Replacing the long-range repulsion in the anion of 2-pyrone by a short-range lower bound

The neutral parent is C₅H₄O₂, with the SMILES O=C1C=CC=CO1. Its seven heavy atoms, numbered in that order, have one π orbital each, and the seven bonds are 1–2–…–7 and 2–7. The Hamiltonian is H = −t Σ hᵢⱼ + Σ εᵢnᵢ + U Σ nᵢ↑nᵢ↓ + Σ Vᵢⱼ(nᵢ − zᵢ)(nⱼ − zⱼ), where hᵢⱼ = Σσ (c†ᵢσ cⱼσ + h.c.) hops along a bond. Here t = 2.4 eV and U = 11.26 eV. The site energy εᵢ is −4 eV on oxygen 1, −12 eV on oxygen 7, and 0 elsewhere. The core charge zᵢ is 2 on atom 7, and 1 elsewhere. The geometry is idealized as flat, with bonds of 1.4 Å, regular rings and radial bonds from the rings. The last sum has each pair of atoms once. At r Å apart, Vᵢⱼ is Ohno's form U/√(1 + (Ur/14.4)²) rounded to 0.01 eV, which at the shortest distances gives 7.59 eV at 1.40 Å, 5.25 eV at 2.425 Å and 4.68 eV at 2.80 Å.

E₀ is the lowest energy of this finite Pariser–Parr–Pople model with nine π electrons. How much of the repulsion can a short-range model keep, while staying below it as an operator?

Bounds are rounded outwards (lower ones down, upper ones up), and the uniform repulsion W is rounded down. Errors come from the printed numbers.

Up to one-body terms the repulsion is ½Σᵢⱼ Vᵢⱼnᵢnⱼ, with Vᵢᵢ = U. Its rows are:
atom 1: 11.26, 7.59, 5.25, 3.67, 3.28, 3.67, 5.25
atom 2: 7.59, 11.26, 7.59, 5.25, 4.68, 5.25, 7.59
atom 3: 5.25, 7.59, 11.26, 7.59, 5.25, 4.68, 5.25
atom 4: 3.67, 5.25, 7.59, 11.26, 7.59, 5.25, 4.68
atom 5: 3.28, 4.68, 5.25, 7.59, 11.26, 7.59, 5.25
atom 6: 3.67, 5.25, 4.68, 5.25, 7.59, 11.26, 7.59
atom 7: 5.25, 7.59, 5.25, 4.68, 5.25, 7.59, 11.26

Put xᵢ = nᵢ − ρᵢ, with ρ = (1.8, 0.77, 1.23, 1.12, 1.08, 1.25, 1.75) rounded from the density of H's numerical ground state, so that Σxᵢ = 0; all eigenvalues below are on such neutral vectors. If V − W is positive semidefinite on them, dropping ½x·(V − W)x can only lower the energy. This is Onsager's argument, and it leaves the repulsion W and a one-body potential. The simpler model's ground state, tried in the full H, also gives an upper bound. A uniform on-site W can be as large as V's least eigenvalue, 1.843 eV, whose charge pattern is (0.12, −0.52, 0.40, −0.37, 0.35, −0.37, 0.40). With W = 1.84 eV, the dropped term's mean in H's numerical ground state is spread over V's eigenvectors as follows.

eigenvalue v | ⟨x²⟩ along it | ½(v − 1.84)⟨x²⟩
1.843 | 0.6898 | 0.001
2.764 | 0.5626 | 0.260
3.100 | 0.4352 | 0.274
5.253 | 0.2582 | 0.441
8.920 | 0.2160 | 0.765
11.455 | 0.1312 | 0.631

A small semidefinite program then chooses, for each of two ranges, a W that is positive semidefinite on neutral vectors and makes that mean nearly least, and V − W ⪰ 0 is checked exactly after rounding. The table has each entry where some W isn't 0.

atom or pair | V | W on-site | W up to one bond
1 | 11.26 | 6.32 | 4.99
2 | 11.26 | 0.76 | 1.56
3 | 11.26 | 3.20 | 5.99
4 | 11.26 | 0.66 | 5.88
5 | 11.26 | 3.13 | 2.22
6 | 11.26 | 0.94 | 6.11
7 | 11.26 | 2.53 | 5.98
1–2 | 7.59 | 0 | −0.34
2–3 | 7.59 | 0 | 0.75
2–7 | 7.59 | 0 | 0.80
3–4 | 7.59 | 0 | 2.85
4–5 | 7.59 | 0 | 0.86
5–6 | 7.59 | 0 | 1.02
6–7 | 7.59 | 0 | 2.96

Each interacting model's energy is certified by Cholesky factorization in every spin sector, in about 0.2 s. The best determinant found gives −22.011 eV, which is 0.493 eV above the last row's upper bound. Errors are measured from that bound, as shares of this correlation energy.

W | largest eigenvalue of V − W | dropped term's mean in H's state | Σ⟨nᵢ↑nᵢ↓⟩ in the simpler model | E₀ ≥ | E₀ ≤ | lower bound's error
none (Hartree) | 11.46 | 4.481 | 2.95 | −27.728 | −21.456 | 1060%
uniform on-site | 9.62 | 2.372 | 2.88 | −25.199 | −22.072 | 547%
on-site | 8.75 | 1.994 | 2.91 | −24.794 | −22.106 | 465%
up to one bond | 7.57 | 0.692 | 2.85 | −23.281 | −22.394 | 158%
all of V | 0.00 | 0.000 | 2.84 | −22.505 | −22.504 | –

Cutting V off in the fluctuations x, while keeping the one-body potential, isn't safe. Taking U alone or U and the bonds' Vᵢⱼ as W leaves least eigenvalues of −9.42 and −10.10 eV in V − W, and gives energies of about −16.251 and −23.814 eV, the first of which is above E₀.